Weighted clusters for the spin-1/2 XXZ model on the J₁–J₂–J₃ triangular lattice, J = (1, 0.2, 0.6), Δ = −0.25

Spins 1/2 sit on the infinite J₁–J₂–J₃ triangular lattice. Its 2D cell has one site (A), and A(1,0) is A shifted by (1,0) cells. Each cell's nine bonds form three symmetry classes:
class 1, J₁ = 1: A–A(1,0), A–A(0,1), A–A(1,−1) (first neighbours, making a connected net)
class 2, J₂ = 0.2: A–A(1,1), A–A(2,−1), A–A(1,−2) (second neighbours, making separate nets)
class 3, J₃ = 0.6: A–A(2,0), A–A(0,2), A–A(2,−2) (third neighbours, making separate nets)
H = Σ J (SˣᵢSˣⱼ + SʸᵢSʸⱼ + Δ SᶻᵢSᶻⱼ) counts each bond once, with Δ = −0.25 and ħ = 1. Bound the ground-state energy per site, e.

Bounds are rounded outwards (lower ones down, upper ones up), and a tiny safety margin can shift even round values. Gaps and percentages come from the printed numbers.

Let t₁, t₂, t₃ be the means of ⟨SˣSˣ + SʸSʸ⟩ over each class and z₁, z₂, z₃ those of ⟨SᶻSᶻ⟩ over each class. Then e = 3t₁ + 0.6 t₂ + 1.8 t₃ − 0.75 z₁ − 0.15 z₂ − 0.45 z₃. One bond splits by its total Sᶻ, with levels −0.4375, 0.5625, −0.0625 in class 1; −0.0875, 0.1125, −0.0125 in class 2; −0.2625, 0.3375, −0.0375 in class 3. Term by term, e ≥ −3 × 0.4375 − 3 × 0.0875 − 3 × 0.2625 = −2.3625.

Any state bounds e from above. These repeat a unit along the given cell vectors, perhaps with commuting or disjoint gates on top, so that interval arithmetic can evaluate them on the infinite lattice.
optimized unit | repeated by | e ≤
three unentangled spins | (1,1) (1,−2) | −0.45 + 10⁻⁶
three spins with 27 commuting gates exp(−iθSᶻSᶻ), one a bond, in local axes | (1,1) (1,−2) | −0.4573
one 15-site cluster | (3,−3) (1,4) | −0.4549
one 16-site and one 2-site cluster joined by four 4-site gates | (4,−2) (1,4) | −0.4567

For Anderson's cluster bound, spread one cell's total couplings, 3 for t₁, 0.6 for t₂, 1.8 for t₃, −0.75 for z₁, −0.15 for z₂ and −0.45 for z₃, over the matching terms in a cluster, to make an operator W. Averaged over its symmetry copies, ⟨W⟩ = e in the ground state, so e ≥ λ for its lowest eigenvalue λ. The weights can be tuned, and other terms added with weights that cancel over equivalent places, since neither changes that average. These are six of 50 clusters tried with tuned weights, each the best trade-off of bound and simplicity in its size range, except V, picked as a weaker contrast:
I, a 5-site simplex: A, A(1,0), A(−1,0), A(0,−1), A(1,−2)
II, a 5-site simplex with two of its 30 neighbours: A, A(1,0), A(−1,0), A(0,−1), A(−1,1), A(1,−2), A(−1,2)
III, a 5-site simplex with four of its 30 neighbours: A, A(1,0), A(−1,0), A(0,1), A(0,−1), A(1,−1), A(−1,1), A(1,1), A(−1,−1)
IV, a 6-site simplex with six of its 30 neighbours: A, A(1,0), A(−1,0), A(0,−1), A(1,−1), A(1,−2), A(0,1), A(−1,1), A(−1,−1), A(0,−2), A(2,−1), A(2,−2)
V, a 6-site simplex with six of its 31 neighbours: A, A(0,1), A(2,0), A(1,1), A(1,−1), A(2,−1), A(0,−1), A(−1,1), A(0,2), A(2,1), A(3,−1), A(2,−2)
VI, A with twelve of its 18 neighbours: A, A(1,0), A(−1,0), A(0,1), A(0,−1), A(1,−1), A(−1,1), A(1,1), A(−1,−1), A(2,−1), A(−2,1), A(1,−2), A(−1,2)

The table has certified lower bounds on e, with the number of free weights in brackets. The gap is from a row's best bound to the best trial state's energy, relative to that energy's magnitude, 0.4573.
cluster | sites | bonds by class | equal weights | tuned weights | added pair terms | added four-site terms | gap | seconds
I | 5 | 5+2+3 | −0.6361 | −0.6126 (6) | none free | −0.6126 (9) | 34% | 0.1
II | 7 | 8+5+5 | −0.6691 | −0.5492 (16) | none free | −0.5304 (55) | 16% | 0.4
III | 9 | 16+8+7 | −0.5960 | −0.5120 (16) | none free | −0.4917 (149) | 7.5% | 3
IV | 12 | 24+15+12 | −0.5371 | −0.4859 (16) | −0.4847 (18) | not run | 6.0% | 4
V | 12 | 18+12+15 | −0.5388 | −0.5016 (6) | none free | −0.4889 (50) | 6.9% | 9
VI | 13 | 24+18+15 | −0.5866 | −0.4818 (10) | none free | not run | 5.4% | 2
On VI, tuned weights close 81% of the gap from −0.5866 and added pair terms none.

Number the sites of I from 1 to 5. Each row's terms share its weight evenly.
for | terms | equal weight | mean in a ground state of that W | tuned weight
t₁ | 1–2, 4–5 | 1.2 | −0.350 | 1.12
t₁ | 1–3, 3–4 | 1.2 | −0.005 | 1.36
t₁ | 1–4 | 0.6 | −0.350 | 0.52
t₂ | 1–5, 2–4 | 0.6 | 0.231 | 0.6
t₃ | 2–3, 3–5 | 1.2 | −0.005 | 1.31
t₃ | 2–5 | 0.6 | −0.350 | 0.49
z₁ | 1–2, 4–5 | −0.3 | −0.134 | −0.23
z₁ | 1–3, 3–4 | −0.3 | −0.001 | −0.44
z₁ | 1–4 | −0.15 | −0.134 | −0.08
z₂ | 1–5, 2–4 | −0.15 | 0.019 | −0.15
z₃ | 2–3, 3–5 | −0.3 | −0.001 | −0.4
z₃ | 2–5 | −0.15 | −0.134 | −0.05
Equal weights let t₁ be −0.350 on 1–4 but −0.005 on the equivalent 1–3. Tuning gives these two terms the weights 0.52 and 0.68, and both means become −0.167 in a mixture of the tuned W's lowest states. For total Sᶻ = 1/2, 3/2, 5/2, W's lowest levels are −0.6125, −0.4876, −0.3375. With these rounded weights, interval Cholesky factorization proves W ≥ −0.6126, so e ≥ −0.6126.

The best lower bound is the table's entry for VI with tuned weights, whose certificate isn't printed. So −0.4818 ≤ e ≤ −0.4573, which is 0.0073 to 0.0318 below the unentangled state's −0.45.
uncertified mean | optimum of cluster VI | best trial state | difference × coefficient in e
t₁ | −0.1317 | −0.1293 | 0.0072
t₂ | 0.2044 | 0.2434 | 0.0234
t₃ | −0.1367 | −0.1260 | 0.0193
z₁ | −0.0325 | −0.0120 | −0.0154
z₂ | 0.0210 | 0.0042 | 0.0025
z₃ | −0.0344 | −0.0064 | −0.0126
The last column adds up to 0.0244, which differs from cluster VI's gap of 0.0245 owing to rounding.

Retuning cluster IV, without added terms, at other values of Δ gives these bounds, beside some of its uncertified means:
Δ | e ≥ | z₁ | z₂ | z₃
−0.85 | −1.1476 | 0.25 | 0.25 | 0.25
−0.65 | −0.8776 | 0.25 | 0.25 | 0.25
−0.45 | −0.6076 | 0.25 | 0.25 | 0.25
−0.05 | −0.5251 | −0.04 | 0.03 | −0.06
0.15 | −0.5678 | −0.04 | 0.05 | −0.06
0.55 | −0.6612 | −0.05 | 0.06 | −0.07
Used as a trial state at another Δ, the original ground state has energy e + (3z₁ + 0.6 z₂ + 1.8 z₃)(Δ + 0.25), which can't be below that row's bound. Since e ≤ −0.4573, Δ = 0.55 gives 3z₁ + 0.6 z₂ + 1.8 z₃ ≥ (−0.6612 + 0.4573)/0.8 ≥ −0.255 and Δ = −0.45 gives 3z₁ + 0.6 z₂ + 1.8 z₃ ≤ (−0.6076 + 0.4573)/(−0.2) ≤ 0.752.